Two qubits, and two modes with transverse coupling

With Pauli matrices X, Y, Z and untruncated oscillators a and b, in units of a's quantum,
H = Z₁ + Z₂ + a†a + b†b + 0.4X₁(a + a†) + 0.4(X₁ + X₂)(b + b†).
Bound the ground energy E from below, by sums of squares and by constraints on the ground state's moments.

Bounds are rounded outwards (lower ones down, upper ones up). Gaps and percentages come from the printed numbers, unless stated otherwise.

H is real and commutes with Z₁Z₂(−1)^(a†a + b†b). A Ritz state with up to 8 quanta gives E ≤ −2.18571479, which is S ≈ 0.186 below the uncoupled level at −2.000. Dropping the squares A†A with A = 0.4X₁ + a and A†A with A = 0.4(X₁ + X₂) + b leaves −0.48 + Z₁ + Z₂ − 0.32X₁X₂, so E ≥ −2.5055, a gap of 1.7 S.

Any other squares A†A may be dropped too, if what remains acts on the qubits alone. Letting A combine a, a†, b, b† and qubit operators of the same symmetry gives −2.1949, closing 97% of that gap. Further terms in A, the best pair first, with the runners-up in brackets:
Z₁b and Z₁b†: −2.1898, 99% closed (in their place, the pair with Z₁a would reach about −2.1901 and that with Z₁Z₂b −2.1902).
Z₁a and Z₁a†: −2.1876, 99% closed (in their place, the pair with Z₁Z₂a would reach about −2.1880 and that with iY₁X₂b −2.1880).

Pruned and rounded, such a certificate is H = R + Σ Qᵢⱼvᵢ†vⱼ, with Q positive semidefinite and given by its lower triangle:
v = (X₁, iY₁, X₂, iY₂, a, a†, b, b†),
Q = [0.614; −0.5, 0.444; 0, 0.011, 0.556; 0.012, 0, −0.5, 0.471; 0.276, −0.12, 0.003, −0.006, 0.963; 0.124, −0.12, −0.003, −0.006, 0, 0.037; 0.28, −0.126, 0.275, −0.132, −0.041, 0, 0.917; 0.12, −0.126, 0.125, −0.132, 0, 0.041, 0, 0.083].
Expanding reproduces H's terms with oscillators, for example:
X₁a: 0.276 + 0.124 = 0.4
X₁b: 0.28 + 0.12 = 0.4
X₂b: 0.275 + 0.125 = 0.4
a†a: 0.963 + 0.037 = 1
b†b: 0.917 + 0.083 = 1
iY₁a: 0.12 − 0.12 = 0
X₂a: 0.003 − 0.003 = 0
iY₂a: 0.006 − 0.006 = 0
iY₁b: 0.126 − 0.126 = 0
iY₂b: 0.132 − 0.132 = 0
What remains is R = −2.205, so E ≥ −2.205. This short version closes 94% of the first gap.

Allowing every A that is linear in the oscillators is the same as minimizing ⟨H⟩ over moments of degree 2 with all ⟨A†A⟩ ≥ 0, and gives −2.185791. An eigenstate also has ⟨[H, O]⟩ = 0, which that optimum violates. Of the most violated cases, these four gain most, with shares from unrounded bounds:
[H, X₁X₂a²] = −0.8X₂a − 2X₁X₂a² + 2i(X₁Y₂a² + Y₁X₂a²) has the mean 0.0097. Imposed alone, it closes 8.9% of what is left.
[H, X₁X₂b†a] = 0.4(X₁a + X₂a − X₂b†) + 2i(X₁Y₂b†a + Y₁X₂b†a) has the mean 5.7e-4. Imposed alone, it closes 1.4% of what is left.
[H, X₂a] = −0.4X₁X₂ − X₂a + 2iY₂a has the mean −0.0012. Imposed alone, it closes under 1% of what is left.
[H, Z₁X₂a] = −0.4iY₁X₂ − Z₁X₂a + 2iZ₁Y₂a − 0.8i(Y₁X₂a² + Y₁X₂a†a + Y₁X₂ab + Y₁X₂b†a) has the mean −0.0012. Imposed alone, it closes under 1% of what is left.
A ground state has ⟨O†[H, O]⟩ ≥ 0 as well, since O cannot lower its energy. The cases that limit the fourth moments are
O = a²: ⟨0.8X₁a†²a + 2a†²a²⟩ ≤ 0.
O = ab: ⟨0.4(X₁a†b†a + X₂a†b†a + X₁a†b†b) + 2a†b†ab⟩ ≤ 0.
O = b²: ⟨0.8(X₁b†²b + X₂b†²b) + 2b†²b²⟩ ≤ 0.

In the table O runs over the products whose commutator fits the degree, and ⟨Oᵢ†[H, Oⱼ]⟩ is a positive matrix.
constraints | moments | lower bound | gap/S | time
degree 2: squares | 65 | −2.185791 | 4.1e-4 | 20 ms
and [H, O] | 65 | −2.185750 | 1.9e-4 | 20 ms
and O†[H, O] | 65 | −2.185747 | 1.7e-4 | 60 ms
degree 4: squares alone | 291 | −2.185791 | 4.1e-4 | 0.2 s
and O†[H, O] for O = a², ab, b² | 291 | −2.1857166 | 9.7e-6 | 0.2 s
and [H, O] | 291 | −2.18571558 | 4.2e-6 | 0.3 s
and O†[H, O] | 291 | −2.18571483* | 2.2e-7 | 1 s
*Proved, but the solver was too inaccurate to tell whether these constraints give more.
Squares of degree 4 alone gain nothing, as their quartic terms cannot cancel. The solver's residuals are bounded with the ground state's ‖aᵏψ‖ ≤ 0.4ᵏ and ‖bᵏψ‖ ≤ 0.8ᵏ, which follow from taking those powers for O. Maximizing ⟨H⟩ under the last row's constraints gives E ≤ −2.1857147 with no trial state.

With ⟨H⟩ held below the Ritz bound, the sixth row encloses these moments of the equal mixture of ground states:
moment | first row's optimum (uncertified) | proved
⟨Z₁⟩ | −0.906 | [−0.9059, −0.9058]
⟨Z₂⟩ | −0.948 | [−0.9482, −0.9481]
⟨X₁a⟩ | −0.161 | [−0.1607, −0.1606]
⟨X₁b⟩ | −0.199 | [−0.1994, −0.1993]
⟨X₂b⟩ | −0.188 | [−0.1874, −0.1873]
⟨a²⟩ | 0.064 | [0.0642, 0.0643]
⟨a†a⟩ | 0.030 | [0.0296, 0.0297]
⟨b†b⟩ | 0.077 | [0.0765, 0.0766]